Lowest energy at 10 flux quanta per cell in a hexagonal lattice with plane group p3

A spinless charge in the infinite plane has H = (−i∇ − A)² + V, with

V = −0.2 C₁ + 0.2 C₂ − 0.05 C₃
C₁ = cos x + cos y + cos(x − y)
C₂ = sin x − sin y − sin(x − y)
C₃ = cos(3x − y) + cos(2x − 3y) + cos(x + 2y)

The coordinates are the phases bᵢ·r of the cell's reciprocal basis, so ∇² = ∂x² + ∂x∂y + ∂y², with energies in units of ħ²b₁²/2m. Reciprocal vectors G = (h, j) have integer entries, and |G|² = h² + hj + j². Lengths are in units of 1/b₁. The field B = curl A is uniform, and B times the cell's area is 2π × 10. Bound the bottom E₀ of the spectrum.

Bounds are rounded outwards (lower ones down, upper ones up) unless marked ≈, and the factors exp(−X/2) and √(1 − exp(−X)) below are rounded up. Percentages come from the printed numbers.

The cell's area is 4π²/√0.75, so B ≈ 1.3783222, and without V the Landau levels are (2n + 1)B. Term by term V ≥ −(0.2×3 + 0.2×3 + 0.05×3) = −1.35, and subdividing the cell proves V ≥ v = −0.751. Hence E₀ ≥ B + v ≥ 0.627. By the diamagnetic inequality, E₀ is also at least its value with no field, which plane waves put above −0.100. To mix the two, let K = (−i∇ − A)² ≥ B and write H = 0.9K + (0.1K + V). The bracket is at least the bottom of −0.1∇² + V, which plane waves put above −0.408. So E₀ ≥ 0.9B − 0.408 ≥ 0.832, better than either.

Let P project on the lowest Landau level. It turns a wave exp(iG·r) into exp(−X/2) times a unitary, with X = |G|²/2B. These are the waves of V and V²:

wave | G² | sum of coefficients' sizes ≤ | X | exp(−X/2) ≤
C₁ | 1 | 3 | 0.363 | 0.835
C₂ | 1 | 3 | 0.363 | 0.835
C₃ | 7 | 3 | 2.54 | 0.281
C₄ = cos(2x − y) + cos(x − 2y) + cos(x + y) | 3 | 3 | 1.088 | 0.581
C₅ = sin(2x − y) − sin(x − 2y) − sin(x + y) | 3 | 3 | 1.088 | 0.581
C₆ = cos 2x + cos 2y + cos(2x − 2y) | 4 | 3 | 1.45 | 0.485
C₇ = sin 2x − sin 2y − sin(2x − 2y) | 4 | 3 | 1.45 | 0.485
C₈ = cos(3x − 2y) + cos(2x + y) + cos(x − 3y) | 7 | 3 | 2.54 | 0.281
C₉ = sin(3x − 2y) − sin(2x + y) − sin(x − 3y) | 7 | 3 | 2.54 | 0.281
C₁₀ = cos 3x + cos 3y + cos(3x − 3y) | 9 | 3 | 3.26 | 0.196
C₁₁ = sin 3x − sin 3y − sin(3x − 3y) | 9 | 3 | 3.26 | 0.196
C₁₂ = cos(4x − 2y) + cos(2x − 4y) + cos(2x + 2y) | 12 | 3 | 4.35 | 0.114
C₁₃ = sin(4x − 2y) − sin(2x − 4y) − sin(2x + 2y) | 12 | 3 | 4.35 | 0.114
C₁₄ = cos(4x − y) + cos(3x − 4y) + cos(x + 3y) | 13 | 3 | 4.72 | 0.095
C₁₅ = sin(4x − y) − sin(3x − 4y) − sin(x + 3y) | 13 | 3 | 4.72 | 0.095
C₁₆ = cos(5x − 4y) + cos(4x + y) + cos(x − 5y) | 21 | 3 | 7.62 | 0.023
C₁₇ = cos(6x − 2y) + cos(4x − 6y) + cos(2x + 4y) | 28 | 3 | 10.2 | 0.007

So ‖PVP‖ ≤ 0.6×0.835 + 0.6×0.835 + 0.15×0.281 = 1.04415. Each wave leaks out of the level with amplitude √(1 − exp(−X)), so the squared coupling to higher levels is at most (0.6×0.552 + 0.6×0.552 + 0.15×0.96)² ≤ 0.651. It's also at most ‖PV²P‖, and
V² = 0.12375 + 0.08 C₂ + 0.0025 C₃ + 0.09 C₄ + 0.01 C₅ + 0.01 C₆ − 0.05 C₇ + 0.01 C₈ − 0.01 C₉ + 0.01 C₁₀ + 0.01 C₁₁ + 0.01 C₁₂ + 0.01 C₁₃ + 0.01 C₁₄ − 0.01 C₁₅ + 0.0025 C₁₆ + 0.00125 C₁₇
makes that at most 0.12375 + 0.24×0.835 + 0.0075×0.281 + 0.27×0.581 + 0.03×0.581 + 0.03×0.485 + 0.15×0.485 + 0.03×0.281 + 0.03×0.281 + 0.03×0.196 + 0.03×0.196 + 0.03×0.114 + 0.03×0.114 + 0.03×0.095 + 0.03×0.095 + 0.0075×0.023 + 0.00375×0.007 ≤ 0.630. The two blocks of H are at least B − 1.04415 ≥ 0.3341 and 3B + v ≥ 3.3839. The 2×2 matrix with that diagonal and squared coupling 0.63 gives E₀ ≥ 0.139, which is no improvement. From above, the level's Gaussian state damps each wave by exp(−X). Centred at (0, 0)π, where C₁ ≈ 3.00, C₂ ≈ 0 and C₃ ≈ 3.00, it gives E₀ ≤ 0.950.

The unitaries for (1, 0) and (0, 1) commute up to exp(±2πi × 1/10), so they reduce to 10×10 clock and shift matrices, times phases exp(iθ₁) and exp(iθ₂). Now let P keep N levels. At each θ, Ritz's method gives an upper bound. Any E < (2N + 1)B + v is a lower one if no eigenvalue falls below it on subtracting [PV²P − (PVP)²]/[(2N + 1)B + v − E] (Schur). The best state's energy is stationary in θ, so a grid of half-spacing δ misses it by at most ½Σ|V(G)|(|h| + |j|)²δ² ≈ 2.10δ², an allowance that the lower bounds include.

N | (2N + 1)B + v | E₀ ≥ | E₀ ≤ | width/(B − E₀) | allowance for θ | time
1 | 3.38 | 0.929 | 0.945 | 3.6% | 7.1×10⁻⁵ | 1.2 s
2 | 6.14 | 0.9329 | 0.9351 | 0.49% | 7.1×10⁻⁵ | 1.4 s
4 | 11.65 | 0.93336 | 0.93353 | 0.038% | 7.1×10⁻⁵ | 3.1 s
8 | 22.68 | 0.933375 | 0.933449 | 0.017% | 7.1×10⁻⁵ | 13 s

So 0.933375 ≤ E₀ ≤ 0.933449, and the lattice lowers the energy by between 0.444873 and 0.444948. The lowest level's upper bound alone finds 97% of the proved 0.444873. At other fields:

flux quanta | B | E₀ | B − E₀
0 | 0 | [−0.100, −0.099] | [0.099, 0.100]
5 | 0.6892 | [0.352, 0.353] | [0.336, 0.338]
10 | 1.3783222 | [0.933375, 0.933449] | [0.444873, 0.444948]
20 | 2.7566 | [2.207, 2.210] | [0.546, 0.550]